Onsager's lower bound for the dubnium atom

The dubnium atom has 105 electrons and a fixed nucleus, with H = Σᵢ(−½∇ᵢ² − 105/rᵢ) + W (continuum, nonrelativistic, atomic units), where W sums 1/rᵢⱼ over 5460 pairs. Bound its lowest energy E by replacing W with a one-electron potential.

Bounds are rounded outwards (lower ones down, upper ones up). Gaps and percentages come from the printed numbers.

The Hartree–Fock determinant [Rn] 5f¹⁴ 6d⁵ ⁶S gives E ≤ −35125. Its repulsion, 13128, is a spherical Hartree energy of 13665 less X = 537 for exchange and self-interaction. Dropping W leaves hydrogenic shells with 2, 8, 18, 32 and 45 electrons, so E ≥ −105²(2/2 + 8/8 + 18/18 + 32/32 + 45/50) ≥ −54023.

Smear each electron into a unit cloud ∝ exp(−|x − xᵢ|²/s²). By Newton's theorem two clouds repel by at most 1/rᵢⱼ, and the 105 clouds minus any screening charge σ have positive Coulomb energy, a square that we drop. If σ is a sum of Gaussians with charges q and radii a,

W ≥ Σᵢu(rᵢ) − D,  u(r) = Σq erf(r/√(a² + s²))/r − 1/(√(2π)s),  D = ΣΣqq′/√(π(a² + a′²)).

The electrons are now independent, so E is at least the sum of the 105 lowest levels of −½∇² − 105/r + u, less D. One Gaussian, with q = 76.9, a = 0.2 and s = 0.053, makes u = 76.9 erf(r/√0.042809)/r − 1/(0.053√(2π)) and D = 76.9²/(0.2√(2π)) ≤ 11795.95. Sturm counts bound the levels from below, per electron: 1s² −5101.54, 2s² −978.30, 2p⁶ −974.93, 3s² −255.32, 3p⁶ −249.09, 3d¹⁰ −235.91, 4s² −76.27, 4p⁶ −70.80, 4d¹⁰ −59.01, 5s² −40.46, 4f¹⁴ −39.09, 5p⁶ −38.25, 5d¹⁰ −33.89, 5f¹⁴ −27.42, 6s² −27.20, 6p⁶ −26.12, 6d⁵ −24.00, so E ≥ −25452.56 − 11795.95 ≥ −37249.

Mean radii run from 0.014 to 2.5, so let each electron take, at each r, the allowed s that makes u largest. Each row refits the parameters (the first four rows start from the later ones), and its gap is measured from −35125.

Gaussians in σ | total charge | allowed widths | E ≥ | gap | gap/X | seconds
1 | 76.9 | 0.053 | −37249 | 2124 | 3.96 | 0.8
6 | 103.71 | 0.041 | −36347 | 1222 | 2.28 | 1
5 | 103.9 | 0.024, 0.091 | −35894 | 769 | 1.43 | 0.9
6 | 104.1 | 0.019, 0.05, 0.17 | −35771 | 646 | 1.20 | 0.8
1 | 75.9 | all | −36866 | 1741 | 3.24 | 0.4
2 | 93.2 | all | −35846 | 721 | 1.34 | 0.6
3 | 100.2 | all | −35678 | 553 | 1.03 | 1
4 | 102 | all | −35655 | 530 | 0.987 | 2
5 | 104.5 | all | −35650 | 525 | 0.978 | 2
6 | 104.7 | all | −35648 | 523 | 0.974 | 2

Of the first row's gap, more Gaussians alone remove 42%, free widths alone 18%, and both 75%.

With the single width 0.041, (q, a) = (0.71, 0.037), (4.2, 0.05), (14, 0.084), (34.6, 0.21), (36.3, 0.59), (13.9, 1.6) gives D ≤ 12872.02 and, per electron, the lower bounds 1s² −5007.93, 2s² −915.36, 2p⁶ −903.82, 3s² −243.58, 3p⁶ −233.31, 3d¹⁰ −210.05, 4s² −71.41, 4p⁶ −65.86, 4d¹⁰ −54.26, 4f¹⁴ −36.83, 5s² −23.28, 5p⁶ −20.88, 5d¹⁰ −16.28, 6s² −11.56, 6p⁶ −10.87, 5f¹⁴ −10.59, 7s² −9.95, 6d³ −9.90, so E ≥ −23474.06 − 12872.02 ≥ −36347.

The last row's (q, a) = (1.5, 0.013), (5.1, 0.036), (13.6, 0.087), (32.4, 0.21), (36.2, 0.56), (15.9, 1.4) gives D ≤ 13620.41 (the unrounded sum of self-energies near 69.0, 288, 848, 1994, 934, 72.0 and cross terms near 226, 262, 261, 109, 19.2, 831, 875, 371, 65.3, 2187, 980, 174, 2213, 411, 431). At a few radii, with one term for each Gaussian and the smeared electron's self-energy last, adding the terms as rounded:

r | best s | u(r) | screened charge 105 − ru
0.01 | 0.010 | 92 + 150 + 174 + 174 + 73 + 13 − 40 = 636 | 98.6
0.03 | 0.016 | 48 + 122 + 167 + 172 + 73 + 13 − 25 = 570 | 87.9
0.1 | 0.034 | 15.0 + 50.8 + 118.3 + 160.0 + 72.0 + 12.8 − 11.7 = 417.2 | 63.3
0.3 | 0.082 | 5.0 + 17.0 + 45.3 + 101.5 + 65.9 + 12.6 − 4.9 = 242.4 | 32.3
1 | 0.29 | 1.50 + 5.10 + 13.60 + 32.40 + 35.30 + 10.77 − 1.38 = 97.29 | 7.7
3 | 1.1 | 0.50 + 1.70 + 4.53 + 10.80 + 12.06 + 5.21 − 0.36 = 34.44 | 1.7

Its lowest levels, beside those of the bare nucleus:

subshell | electrons | −105²/2n² | level ≥ | running sum
1s | 2 | −5513 | −4891.36 | −9782.72
2s | 2 | −1378 | −877.13 | −11536.98
2p | 6 | −1378 | −854.53 | −16664.16
3s | 2 | −613 | −232.67 | −17129.50
3p | 6 | −613 | −220.83 | −18454.48
3d | 10 | −613 | −198.12 | −20435.68
4s | 2 | −345 | −63.59 | −20562.86
4p | 6 | −345 | −57.76 | −20909.42
4d | 10 | −345 | −46.62 | −21375.62
4f | 14 | −345 | −30.90 | −21808.22
5s | 2 | −221 | −14.65 | −21837.52
5p | 6 | −221 | −12.15 | −21910.42
5d | 10 | −221 | −7.59 | −21986.32
6s | 2 | −153 | −2.19 | −21990.70
5f | 14 | −221 | −1.90 | −22017.30
6p | 6 | −153 | −1.43 | −22025.88
6d | 5 | −153 | −0.34 | −22027.58

So E ≥ −22027.58 − 13620.41 ≥ −35648, and the gap of 523 is 1.5% of the upper bound's size and 4.0% of the repulsion. Deleting each Gaussian in turn, without refitting, costs 70, 392, 1419, 3432, 1390 and 87.

Evaluating each step in the determinant splits the gap (uncertified):

source | first row | last row
smearing | 793 | 226
square: clouds about their mean | 464 | 292
square: that mean minus σ | 719 | 2
the rest: orbital relaxation, mesh and rounding | 148 | 3

The hole energy, u minus the potential of σ, stands in for exchange. Per electron:

orbital | ⟨r⟩ | s there | exchange | hole energy | ratio
1s | 0.014 | 0.011 | −37.1 | −56.9 | 1.5
2s | 0.060 | 0.024 | −15.7 | −27.2 | 1.7
2p | 0.050 | 0.021 | −15.7 | −30.2 | 1.9
3s | 0.15 | 0.046 | −8.29 | −15.0 | 1.8
3p | 0.14 | 0.044 | −8.16 | −15.8 | 1.9
3d | 0.12 | 0.039 | −8.04 | −16.7 | 2.1
4s | 0.31 | 0.084 | −4.54 | −8.30 | 1.8
4p | 0.30 | 0.082 | −4.39 | −8.46 | 1.9
4d | 0.30 | 0.082 | −4.14 | −8.57 | 2.1
4f | 0.28 | 0.076 | −3.78 | −8.65 | 2.3
5s | 0.61 | 0.17 | −2.30 | −4.30 | 1.9
5p | 0.63 | 0.17 | −2.16 | −4.21 | 1.9
5d | 0.68 | 0.19 | −1.86 | −3.92 | 2.1
5f | 0.84 | 0.23 | −1.30 | −3.17 | 2.4
6s | 1.4 | 0.44 | −0.784 | −1.68 | 2.1
6p | 1.6 | 0.52 | −0.641 | −1.47 | 2.3
6d | 2.5 | 0.89 | −0.372 | −0.871 | 2.3

Summed over the determinant's electrons, hole energies overshoot exchange by 40, 110, 146, 144, 63 and 9.3 in shells n = 1, 2, 3, 4, 5 and 6. The Thomas–Fermi energy −0.768745 × 105^(7/3) = −39984 is provably too low, and with Scott's term 105²/2 it becomes −34472, which is provably too high. The gap is 2264 times the 6d orbital's binding energy, 0.231, far too coarse for ionization energies.